Density inequalities against level counting for Lr⁹⁺

In atomic units and in the continuum, 94 electrons around a fixed charge 103 have H = Σ (pᵢ²/2 − 103/rᵢ) + Σ 1/rᵢⱼ, with 4371 pairs. Bound the lowest energy E.

Final and intermediate bounds are rounded outwards (lower ones down, upper ones up) unless marked ≈, with the constant K rounded down. Gaps come from the printed bounds.

1. No repulsion. The kinetic energy at density ρ is at least K∫ρ^(5/3) (Lieb–Thirring), with K = 2.23 (Frank, Hundertmark, Jex and Nam), and Kρ^(5/3) − Wρ ≥ −cW₊^(5/2) with c = 0.4(0.6/K)^(3/2). Here c ≤ 0.0559. Write 103/r = W + 103/0.4, so that W > 0 only for r < 0.4 and ∫W₊^(5/2) = (5π²/4)·103^(5/2)·√0.4 ≤ 840200. Then E ≥ −0.0559·840200 − 94·103/0.4 ≥ −71180.

2. Screening. By Lieb and Oxford, Σ 1/rᵢⱼ averages at least the Hartree energy D less 1.68∫ρ^(4/3). Since 1.68ρ^(4/3) ≤ 0.05ρ^(5/3) + 0.84²ρ/0.05, that costs 0.84²·94/0.05 ≤ 1327 and leaves K = 2.18, with c ≤ 0.0578. By convexity D ≥ ∫ρu/r − ½∫u′²dr for any u(r) with u(0) = 0.
Take u = 103 − 9x − 103(1 − x)² for x = r/0.4 below 1, and u = 94 beyond. Then (103 − u)/r = W + 9/0.4, with W = 103(1 − x)²/r inside and W ≤ 0 outside.
½∫u′²dr = (103²·4/3 − 2·9·103 + 9²)/0.8 ≤ 15470 and ∫W₊^(5/2) = 4π·(512/693)·103^(5/2)·√0.4 ≤ 632300, so
E ≥ −0.0578·632300 − 15470 − 94·9/0.4 − 1327 ≥ −55460.
Take u = 103 − 9x − 103(1 − x)⁴ for x = r/0.7 below 1, and u = 94 beyond. Then (103 − u)/r = W + 9/0.7, with W = 103(1 − x)⁴/r inside and W ≤ 0 outside.
½∫u′²dr = (103²·16/7 − 2·9·103 + 9²)/1.4 ≤ 16060 and ∫W₊^(5/2) = 4π·(524288/969969)·103^(5/2)·√0.7 ≤ 611900, so
E ≥ −0.0578·611900 − 16060 − 94·9/0.7 − 1327 ≥ −53970.

3. Counting levels instead. Without repulsion the electrons fill the shells −10609/(2n²) as 2, 8, 18, 32, 34, and E ≥ −(10609/2)·(2 + 8/4 + 18/9 + 32/16 + 34/25) ≥ −49660.

4. A trial state. For this bound, take the filling 1s² 2p⁶ 2s² 3d¹⁰ 3s² 3p⁶ 4f¹⁴ 4s² 4p⁶ 4d¹⁰ 5g¹⁸ 5s² 5p⁶ 5d⁸, which needn't be the atom's own. Average over determinants and drop exchange. By Newton's theorem each pair repels by at most ⟨1/r⟩ of its later member, so each subshell sees a point charge Z* and can be hydrogenic. Within a nodeless one there is a further factor 1 − C(4n, 2n)/16ⁿ, at most 5/8 for 1s, 0.73 for 2p, 0.78 for 3d, 0.81 for 4f and 0.83 for 5g. Some combination of hydrogenic 3d, 4d and 5d is orthogonal to the 3d and 4d already chosen, and serves as 5d with energy at most −Z*²/50; likewise for 2s, 3s, 3p, 4s, 4p, 4d, 5s and 5p.
1s²: Z* = 103 − 5/16 = 102.6875, energy −2·102.6875²/2 ≤ −10544
2p⁶: Z* = 103 − 2 − 2.5·0.73 = 99.175, energy −6·99.175²/8 ≤ −7376
2s²: Z* = 103 − 8 − 0.5 = 94.5, energy −2·94.5²/8 ≤ −2232
3d¹⁰: Z* = 103 − 10 − 4.5·0.78 = 89.49, energy −10·89.49²/18 ≤ −4449
3s²: Z* = 103 − 20 − 0.5 = 82.5, energy −2·82.5²/18 ≤ −756
3p⁶: Z* = 103 − 22 − 2.5 = 78.5, energy −6·78.5²/18 ≤ −2054
4f¹⁴: Z* = 103 − 28 − 6.5·0.81 = 69.735, energy −14·69.735²/32 ≤ −2127
4s²: Z* = 103 − 42 − 0.5 = 60.5, energy −2·60.5²/32 ≤ −228
4p⁶: Z* = 103 − 44 − 2.5 = 56.5, energy −6·56.5²/32 ≤ −598
4d¹⁰: Z* = 103 − 50 − 4.5 = 48.5, energy −10·48.5²/32 ≤ −735
5g¹⁸: Z* = 103 − 60 − 8.5·0.83 = 35.945, energy −18·35.945²/50 ≤ −465
5s²: Z* = 103 − 78 − 0.5 = 24.5, energy −2·24.5²/50 ≤ −24
5p⁶: Z* = 103 − 80 − 2.5 = 20.5, energy −6·20.5²/50 ≤ −50
5d⁸: Z* = 103 − 86 − 3.5 = 13.5, energy −8·13.5²/50 ≤ −29
The sum is −31667, and rounding up, E ≤ −31660.

Result: −49660 ≤ E ≤ −31660. Relative to the trial state's total binding, 31660, the gaps are 125% (Lieb–Thirring), 75.2% (quadratic screening), 70.5% (quartic screening) and 56.9% (bare shells). A numerical mean field gives −33540 (uncertified), 16120 above the lower bound and 1880 below the upper. Steps 1 and 3 bound the same operator, and step 1 is 21520 lower. With its radius retuned it scales as 1/K, so the semiclassical K = 2.871 would give −71180·2.23/2.871 ≈ −55300. Screening wins back 17210, which is less than that loss of 21520.